Certified correlations of the spin-(½, 1) Heisenberg zigzag ladder with unequal legs

Each cell n ∈ ℤ has spins aₙ and bₙ of lengths ½ and 1 (ħ = 1), and

H = Σₙ [aₙ·bₙ + bₙ·aₙ₊₁ + 0.5 aₙ·aₙ₊₁ + 0.75 bₙ·bₙ₊₁].

Bound the mean of O = bₙ·bₙ₊₂, averaged over n, in every ground state, and then other correlations.

Bounds, including those on probabilities, are rounded outwards (lower ones down, upper ones up). Widths and probabilities come from the printed bounds.

The spectrum of O runs from −2 to 1. A matrix-product state of bond dimension χ = 48 has energy at most U = −1.5001 per cell. A ground state of H is a trial state for H + tΣₙO, so if that operator's energy is at least L(t), then t⟨O⟩ ≥ L(t) − U.

For t = 0.25, that operator is the sum of the translates of

K = 0.38 a₂·b₂ + 0.41 a₃·b₃ + 0.21 a₄·b₄ + 0.21 b₁·a₂ + 0.41 b₂·a₃ + 0.38 b₃·a₄ + 0.25 a₂·a₃ + 0.25 a₃·a₄ + 0.2 b₁·b₂ + 0.35 b₂·b₃ + 0.2 b₃·b₄ + 0.125 b₁·b₃ + 0.125 b₂·b₄.

The lowest sectors of K begin at −1.620 for total spin ½, −1.6252 for 3/2 and −1.297 for 5/2. So ⟨O⟩ ≥ (−1.626 + 1.5001)/0.25 ≥ −0.504.

For t = −0.5, take

K = 0.3 a₂·b₂ + 0.48 a₃·b₃ + 0.22 a₄·b₄ + 0.22 b₁·a₂ + 0.48 b₂·a₃ + 0.3 b₃·a₄ + 0.25 a₂·a₃ + 0.25 a₃·a₄ + 0.2 b₁·b₂ + 0.35 b₂·b₃ + 0.2 b₃·b₄ − 0.25 b₁·b₃ − 0.25 b₂·b₄.

The lowest sectors of K begin at −1.953 for total spin ½, −1.758 for 3/2 and −1.421 for 5/2. So ⟨O⟩ ≤ (−1.953 + 1.5001)/(−0.5) ≤ 0.906.

Averaged over translations, any state's density matrix on the consecutive sites a₁, b₁, a₂, b₂, a₃, b₃, a₄, b₄, a₅ (written a₁…a₅) has equal marginals on its first and last seven spins. Minimizing the energy over all such matrices, at round values of t picked with hindsight from the optimization below, gives:

t | L(t) | ⟨O⟩
−0.5 | −1.900 | ≤ 0.800
−0.2 | −1.6414 | ≤ 0.707
−0.1 | −1.5730 | ≤ 0.729
0.1 | −1.5294 | ≥ −0.293
0.2 | −1.5552 | ≥ −0.276
0.5 | −1.841 | ≥ −0.682

With t optimized for each side, and shown rounded, the interval closes as follows. Each row rests on separate certificates, which are not printed. At infinite t, H drops out, which leaves a bound on O alone, such as an end of its spectrum. Any |t| of 100 or more is also shown as infinite. Widths are fractions of the operator's spectral range.

best cluster tried of each length, by L(0) | L(0) | best t (lower, upper) | ⟨O⟩ | width | time
b₁…b₃ | −1.649 | 0.13222, −∞ | −1.072 to 1 | 69% | 0.07 s
a₁…b₃ | −1.597 | 0.175, −0.54 | −0.749 to 0.933 | 56% | 0.08 s
b₁…b₄ | −1.566 | 0.157, −0.318 | −0.376 to 0.854 | 41% | 0.2 s
a₁…b₄ | −1.549 | 0.17, −0.1695 | −0.308 to 0.785 | 36% | 0.6 s
a₁…a₅ | −1.530 | 0.1525, −0.156 | −0.255 to 0.700 | 32% | 3 s

Without any U, a₁…a₅ allows −2 to 1; with U = −0.937 (χ = 1), −1.649 to 1; with U = −1.328 (χ = 2), −0.969 to 1; with U = −1.435 (χ = 4), −0.589 to 0.929; with U = −1.483 (χ = 8), −0.358 to 0.790.

The same method bounds other means. The last two columns, from the density matrix that gives L(0) and from the trial state, are uncertified.

operator | spectral range | proved on a₁…a₅ | width | at L(0) | trial state
aₙ·bₙ | 1.5 | −0.839 to 0.274 | 74% | −0.283 | −0.296
aₙ·aₙ₊₁ | 1 | −0.382 to −0.125 | 26% | −0.287 | −0.244
bₙ·bₙ₊₁ | 3 | −1.316 to −0.809 | 17% | −1.094 | −1.048
aₙ·bₙ₊₁ | 1.5 | −0.135 to 0.459 | 40% | 0.322 | 0.290
aₙ·aₙ₊₂ | 1 | −0.145 to 0.157 | 30% | 0.042 | 0.002
bₙ·bₙ₊₂ | 3 | −0.255 to 0.700 | 32% | 0.254 | 0.249
aₙ·bₙ₊₂ | 1.5 | −0.545 to 0.164 | 47% | −0.320 | −0.209
aₙ·aₙ₊₃ | 1 | −0.180 to 0.219 | 40% | 0.015 | 0.048
bₙ·bₙ₊₃ | 3 | −0.910 to 0.753 | 55% | 0.117 | 0.018

These averages over n have consequences. The spins aₙ and bₙ add up to ½ with mean probability 15.0 to 89.3%. The signs of ⟨aₙ·bₙ⟩, ⟨aₙ·bₙ₊₁⟩, ⟨aₙ·aₙ₊₂⟩, ⟨bₙ·bₙ₊₂⟩, ⟨aₙ·bₙ₊₂⟩, ⟨aₙ·aₙ₊₃⟩ and ⟨bₙ·bₙ₊₃⟩ stay open.